H₅⁴⁺ as a centred square: a lower bound from the local energy, built term by term

An electron moves around these fixed nuclei, with positions (x, y, z) in bohr:
  1: charge 1 at (0, 0, 0)
  2: charge 1 at (2.4, 0, 0)
  3: charge 1 at (0, 2.4, 0)
  4: charge 1 at (−2.4, 0, 0)
  5: charge 1 at (0, −2.4, 0)
E is the ground-state energy. In atomic units, without the constant repulsion between the nuclei, H = −∇²/2 + V, where V is the sum over the nuclei of −(charge)/(distance from the nucleus). Write Δ for ∇².
A variational calculation with many Gaussians gives E ≈ −2.1791 (computed). The task is to prove a lower bound without a basis set.

Terms that are alike share a coefficient, and are written as sums:
  Σ is over all the nuclei
  Σ_A is over nucleus 1
  Σ_B is over nuclei 2, 3, 4 and 5
  Σ_K is over the pairs (1, 2), (1, 3), (1, 4) and (1, 5), 2.4 apart
  Σ_L is over the pairs (2, 3), (2, 5), (3, 4) and (4, 5), 3.4 apart
  Σ_T is over the triples (1, 2, 3), (1, 2, 5), (1, 3, 4) and (1, 4, 5)
Inside a sum, a, b and d are the electron's distances from the first, second and third nucleus. So |∇a| = 1 and Δa = 2/a, and c = ∇a·∇b is the cosine of the angle between the directions to the two nuclei. Also r² = x² + y² + z².

The local energy of φ = exp(−S) is
  W = Hφ/φ = V + ΔS/2 − |∇S|²/2.
For any state ψ, integration by parts gives ⟨ψ|H − W|ψ⟩ = ∫|∇ψ − ψ∇φ/φ|²/2 ≥ 0, so E ≥ inf W (Barta's inequality). Here S must be finite inside the region. It may have cusps, but no kink across a surface, which would add a delta function to W. W is concave in the coefficients of S, so optimizing them is a convex problem with one constraint for each configuration, and only a few constraints are active. Adding a multiple of f to S changes W at the rate Δf/2 − ∇S·∇f. It can raise the best bound by at most its coefficient times the sum of these rates, weighted by the active constraints' Lagrange multipliers. Limits are for ε → 0⁺. Where W diverges, the constraint is that its leading coefficient is not negative, and the rates are those of that coefficient. The rates use the printed coefficients. Multipliers and optimized values are only computed. The multipliers add up to 1, apart from those where W diverges, and negligible ones are left out. “Proved” means that W ≥ the bound was verified for all configurations by interval arithmetic on boxes, with 1/r as a coordinate far away, and with each pole bounded through its coefficient. Proved bounds are rounded down, and the gaps and their percentages come from the bounds and E as printed.

Start with S = α Σ_A(a) + β Σ_B(a), a product of orbitals on all the nuclei. W's poles at the nuclei must not be negative, so α ≥ 1 and β ≥ 1. But far away all the ∇a are parallel, so |∇S|² tends to at least 25, and the best bound is only −25/2. S needs each cusp only near its own nucleus.

Each new term comes from a scan of simple ones, with additive constants sized from the variational calculation. Every candidate in turn is added, with all the coefficients roughly optimized, and one is picked by how close its bound comes to the computed E, with a penalty for a long formula. The other candidates shown are sampled afterwards, favouring those that gain, but leaving out any that beat it or nearly tie. Pairs of the candidates shown are tried too, though some may be skipped. A pair is kept only if it looks clearly better than those tried that include the term picked and have no tiny coefficient. The search also tries dropping a term that it added earlier, or changing any additive constant in it. These tries are reported only when they are adopted.

Round 1. About 130 candidates are tried for a term γf, including these:
  f = Σ_K(1/(5 + ab)), Δf = Σ_K(−2a/(b(5 + ab)²) − 2b/(a(5 + ab)²) − 2c/(5 + ab)² + 2a²/(5 + ab)³ + 2b²/(5 + ab)³ + 4abc/(5 + ab)³).
  f = Σ_L(1/(5 + ab)), Δf = Σ_L(−2a/(b(5 + ab)²) − 2b/(a(5 + ab)²) − 2c/(5 + ab)² + 2a²/(5 + ab)³ + 2b²/(5 + ab)³ + 4abc/(5 + ab)³).
  f = ln(2 Σ_A(exp(−a)) + Σ_B(exp(−a))).
  f = Σ_L(ab/(3 + a + b)), Δf = Σ_L(2a/(b(3 + a + b)) + 2b/(a(3 + a + b)) + 2c/(3 + a + b) − 2a(2 + c)/(3 + a + b)² − 2b(2 + c)/(3 + a + b)² + 4ab(1 + c)/(3 + a + b)³).
With all the coefficients optimized again:
  f | best γ | bound
  Σ_K(1/(5 + ab)) | −7.3 | −2.58
  Σ_L(1/(5 + ab)) | −10 | −2.53
  ln(2 Σ_A(exp(−a)) + Σ_B(exp(−a))) | −1.1 | −2.23
  Σ_L(ab/(3 + a + b)) | 1.8 | −2.38
Keep ln(2 Σ_A(exp(−a)) + Σ_B(exp(−a))), so that S = α Σ_A(a) + β Σ_B(a) + γ ln(2 Σ_A(exp(−a)) + Σ_B(exp(−a))).
With γ = −1.1, β = 0.13 and α = 0.07, E ≥ −2.237 is proved, which leaves a gap of 0.058 to the computed E.
At the optimum, the active constraints are:
  (1) (0, 0, 0.83), 0.83 from nucleus 1: multiplier 0.94
  (2) (2.65, 0, 0), 0.25 from nucleus 2: multiplier 0.06
  (3) (ε, 0, 0), on nucleus 1: εW → α − 0.846γ − 1 (to three digits), multiplier 0.033

Round 2. About 110 candidates are tried for a term δf, including these:
  f = ln(Σ(1/(5 + a)⁴)), for which, with m for the sum, ∇m = Σ((−4/(5 + a)⁵)∇a), Δm = Σ(20/(5 + a)⁶ − 8/(a(5 + a)⁵)) and Δf = Δm/m − |∇m|²/m².
  f = Σ_L((a − b)⁴), Δf = Σ_L(8(a − b)³/a − 8(a − b)³/b + 24(1 − c)(a − b)²).
  f = Σ_L(ln(5 + (a − b)²)), Δf = Σ_L(4(a − b)/(a(5 + (a − b)²)) − 4(a − b)/(b(5 + (a − b)²)) + 4(1 − c)/(5 + (a − b)²) + 8(a − b)²(c − 1)/(5 + (a − b)²)²).
  f = Σ_A(ln(1 + a)), Δf = Σ_A(2/(a(1 + a)) − 1/(1 + a)²).
  f = Σ_K(1/(5 + ab)).
  f = ln(Σ(exp(−1.2a))), for which, with m for the sum, ∇m = Σ((−1.2 exp(−1.2a))∇a), Δm = Σ((1.44 − 2.4/a) exp(−1.2a)) and Δf = Δm/m − |∇m|²/m².
The rates are left out, because not all their weighted sums are reliable.
With all the coefficients optimized again:
  f | best δ | bound
  ln(Σ(1/(5 + a)⁴)) | 0.17 | −2.231
  Σ_L((a − b)⁴) | −0.00060 | −2.221
  Σ_L(ln(5 + (a − b)²)) | 0.020 | −2.227
  Σ_A(ln(1 + a)) | −0.048 | −2.233
  Σ_K(1/(5 + ab)) | 0.12 | −2.233
  ln(Σ(exp(−1.2a))) | 0.41 | −2.210
Keep ln(Σ(exp(−1.2a))), so that S = α Σ_A(a) + β Σ_B(a) + γ ln(2 Σ_A(exp(−a)) + Σ_B(exp(−a))) + δ ln(Σ(exp(−1.2a))).
With δ = 0.4, γ = −1.664, β = 0.139 and α = −0.016, E ≥ −2.211 is proved, which leaves a gap of 0.032.
At the optimum, the active constraints are:
  (1) (0, 1.2, 0.7), 1.4 from nuclei 1 and 3: multiplier 0.72
  (2) (0, 0, 0.96), 0.96 from nucleus 1: multiplier 0.22
  (3) (0, 2.8, 0), 0.40 from nucleus 3: multiplier 0.06
  (4) (ε, 0, 0), on nucleus 1: εW → α − 0.846γ − 0.98δ − 1 (to three digits), multiplier 0.23

Round 3. About 100 candidates are tried for a term ηf, including these:
  f = Σ_K((a − b)²), Δf = Σ_K(12 − 4a/b − 4b/a − 4c).
  f = Σ_T(ln(a² + b² + d²)).
  f = Σ_K((a − b)⁴), Δf = Σ_K(8(a − b)³/a − 8(a − b)³/b + 24(1 − c)(a − b)²).
  f = x²y²/(5 + r²)², Δf = 2x²/(5 + r²)² + 2y²/(5 + r²)² − 44x²y²/(5 + r²)³ + 24r²x²y²/(5 + r²)⁴.
With all the coefficients optimized again:
  f | rates at (1), (2), (3), (4) | weighted sum | best η | bound
  Σ_K((a − b)²) | 4.2, 6.2, −9.0, −19 | −0.52 | no gain (meaning under about 1% of what is left to gain)
  Σ_T(ln(a² + b² + d²)) | −0.034, −0.17, −2.6, 0 | −0.22 | −0.031 | −2.207
  Σ_K((a − b)⁴) | 14, 86, −120, −220 | −29 | −0.000043 | −2.210
  x²y²/(5 + r²)² | 0.030, 0, 0.048, 0 | 0.024 | 0.25 | −2.206
Keep x²y²/(5 + r²)², so that S = α Σ_A(a) + β Σ_B(a) + γ ln(2 Σ_A(exp(−a)) + Σ_B(exp(−a))) + δ ln(Σ(exp(−1.2a))) + ηx²y²/(5 + r²)².
With η = 0.24, δ = 0.5, γ = −1.81, β = 0.143 and α = −0.04, E ≥ −2.207 is proved, which leaves a gap of 0.028.
At the optimum, the active constraints are:
  (1) (1.25, 0.53, 0.55), 1.4 from nucleus 2: multiplier 0.68
  (2) (0, 0, 1), 1.0 from nucleus 1: multiplier 0.24
  (3) (2.8, 0, 0), 0.40 from nucleus 2: multiplier 0.04
  (4) (0.9, 0.9, 0.5), 1.4 from nucleus 1: multiplier 0.04
  (5) (ε, 0, 0), on nucleus 1: εW → α − 0.846γ − 0.98δ − 1 (to three digits), multiplier 0.26

Round 4. About 100 candidates are tried for a term ζf, including these:
  f = ln(0.5 + r²), Δf = 6/(0.5 + r²) − 4r²/(0.5 + r²)².
  f = Σ_T(abd/(a + b + d)³).
  f = Σ_B(√(2 + a²)), Δf = Σ_B(3/√(2 + a²) − a²/((2 + a²)√(2 + a²))).
  f = Σ_L(ab/(0.3 + a + b)), Δf = Σ_L(2a/(b(0.3 + a + b)) + 2b/(a(0.3 + a + b)) + 2c/(0.3 + a + b) − 2a(2 + c)/(0.3 + a + b)² − 2b(2 + c)/(0.3 + a + b)² + 4ab(1 + c)/(0.3 + a + b)³).
  f = Σ_K(1/(a + b)), Δf = Σ_K(−2/(a(a + b)²) − 2/(b(a + b)²) + 4(1 + c)/(a + b)³).
With all the coefficients optimized again:
  f | rates at (1), (2), (3), (4), (5) | weighted sum | best ζ | bound
  ln(0.5 + r²) | −0.47, −0.50, −0.98, −0.53, 0 | −0.5 | −0.013 | −2.2001
  Σ_T(abd/(a + b + d)³) | −0.028, −0.050, 0.014, −0.038, 0.21 | 0.023 | 0.20 | −2.2034
  Σ_B(√(2 + a²)) | 0.25, −0.12, −2.7, 0.21, 0 | 0.042 | 0.064 | −2.2046
  Σ_L(ab/(0.3 + a + b)) | 0.17, −0.47, −0.22, 0.030, 0 | −0.0048 | no gain
  Σ_K(1/(a + b)) | 0.124, 0.325, 0.351, 0.169, −0.694 | 0.0027 | no gain
Keep ln(0.5 + r²), so that S = α Σ_A(a) + β Σ_B(a) + γ ln(2 Σ_A(exp(−a)) + Σ_B(exp(−a))) + δ ln(Σ(exp(−1.2a))) + ηx²y²/(5 + r²)² + ζ ln(0.5 + r²).
With ζ = −0.013, η = 0.3, δ = 0.53, γ = −1.85, β = 0.148 and α = −0.044, E ≥ −2.201 is proved, which leaves a gap of 0.022.
At the optimum, the active constraints are:
  (1) (0.57, 1.34, 0.59), 1.3 from nucleus 3: multiplier 0.59
  (2) (0, 0, 0.88), 0.88 from nucleus 1: multiplier 0.21
  (3) (0, 0, 0.35), 0.35 from nucleus 1: multiplier 0.14
  (4) (2.9, 0, 0), 0.50 from nucleus 2: multiplier 0.06
  (5) (ε, 0, 0), on nucleus 1: εW → α − 0.846γ − 0.98δ − 1 (to three digits), multiplier 0.0062

Round 5. About 90 candidates are tried for a term κf, including these:
  f = Σ_K(1/(2 + ab)), Δf = Σ_K(−2a/(b(2 + ab)²) − 2b/(a(2 + ab)²) − 2c/(2 + ab)² + 2a²/(2 + ab)³ + 2b²/(2 + ab)³ + 4abc/(2 + ab)³).
  f = Σ_L(1/(a + b)), Δf = Σ_L(−2/(a(a + b)²) − 2/(b(a + b)²) + 4(1 + c)/(a + b)³).
  f = Σ_K(ln(a² + b²)), Δf = Σ_K(12/(a² + b²) − 4a²/(a² + b²)² − 4b²/(a² + b²)² − 8abc/(a² + b²)²).
  f = Σ_B(√(2 + a²)).
  f = x²y²/(2 + r²)², Δf = 2x²/(2 + r²)² + 2y²/(2 + r²)² − 44x²y²/(2 + r²)³ + 24r²x²y²/(2 + r²)⁴.
  f = Σ_K((a − b)²).
With all the coefficients optimized again:
  f | rates at (1), (2), (3), (4), (5) | weighted sum | best κ | bound
  Σ_K(1/(2 + ab)) | 0.20, 0.41, −1.2, 0.34, −2.4 | 0.042 | no gain
  Σ_L(1/(a + b)) | −0.014, 0.071, −0.017, 0.24, 0 | 0.019 | 0.13 | −2.1987
  Σ_K(ln(a² + b²)) | −0.25, −0.30, 1.6, −3.1, 0 | −0.17 | −0.012 | −2.1987
  Σ_B(√(2 + a²)) | 0.13, 0.12, 1.1, −2.9, 0 | 0.082 | 0.092 | −2.1959
  x²y²/(2 + r²)² | −0.028, 0, 0, 0.078, 0 | −0.012 | −0.19 | −2.1982
  Σ_K((a − b)²) | 3.41, 5.55, −18.7, −6.73, −19.2 | 0.037 | no gain
Keep Σ_B(√(2 + a²)), so that S = α Σ_A(a) + β Σ_B(a) + γ ln(2 Σ_A(exp(−a)) + Σ_B(exp(−a))) + δ ln(Σ(exp(−1.2a))) + ηx²y²/(5 + r²)² + ζ ln(0.5 + r²) + κ Σ_B(√(2 + a²)).
With κ = 0.09, ζ = −0.02, η = 0.3, δ = 0.5, γ = −1.852, β = 0.076 and α = −0.068, E ≥ −2.1967 is proved, which leaves a gap of 0.018.

So far, S = −0.068 Σ_A(a) + 0.076 Σ_B(a) − 1.852 ln(2 Σ_A(exp(−a)) + Σ_B(exp(−a))) + 0.5 ln(Σ(exp(−1.2a))) + 0.3x²y²/(5 + r²)² − 0.02 ln(0.5 + r²) + 0.09 Σ_B(√(2 + a²))
gives E ≥ −2.1967. The gap is 0.81% of the binding energy, −E.

The search went further. Those steps are left out, as each gained little or was not proved, but they did lead to a better bound. The best one proved is E ≥ −2.1946, which leaves a gap of 0.016, and comes from
  S = −0.053 Σ_A(a) + 0.068 Σ_B(a) − 1.794 ln(2 Σ_A(exp(−a)) + Σ_B(exp(−a))) + 0.45 ln(Σ(exp(−1.2a))) + 0.2x²y²/(5 + r²)² − 0.03 ln(0.5 + r²) + 0.1 Σ_B(√(2 + a²)) − 0.007z²/(0.5 + r²).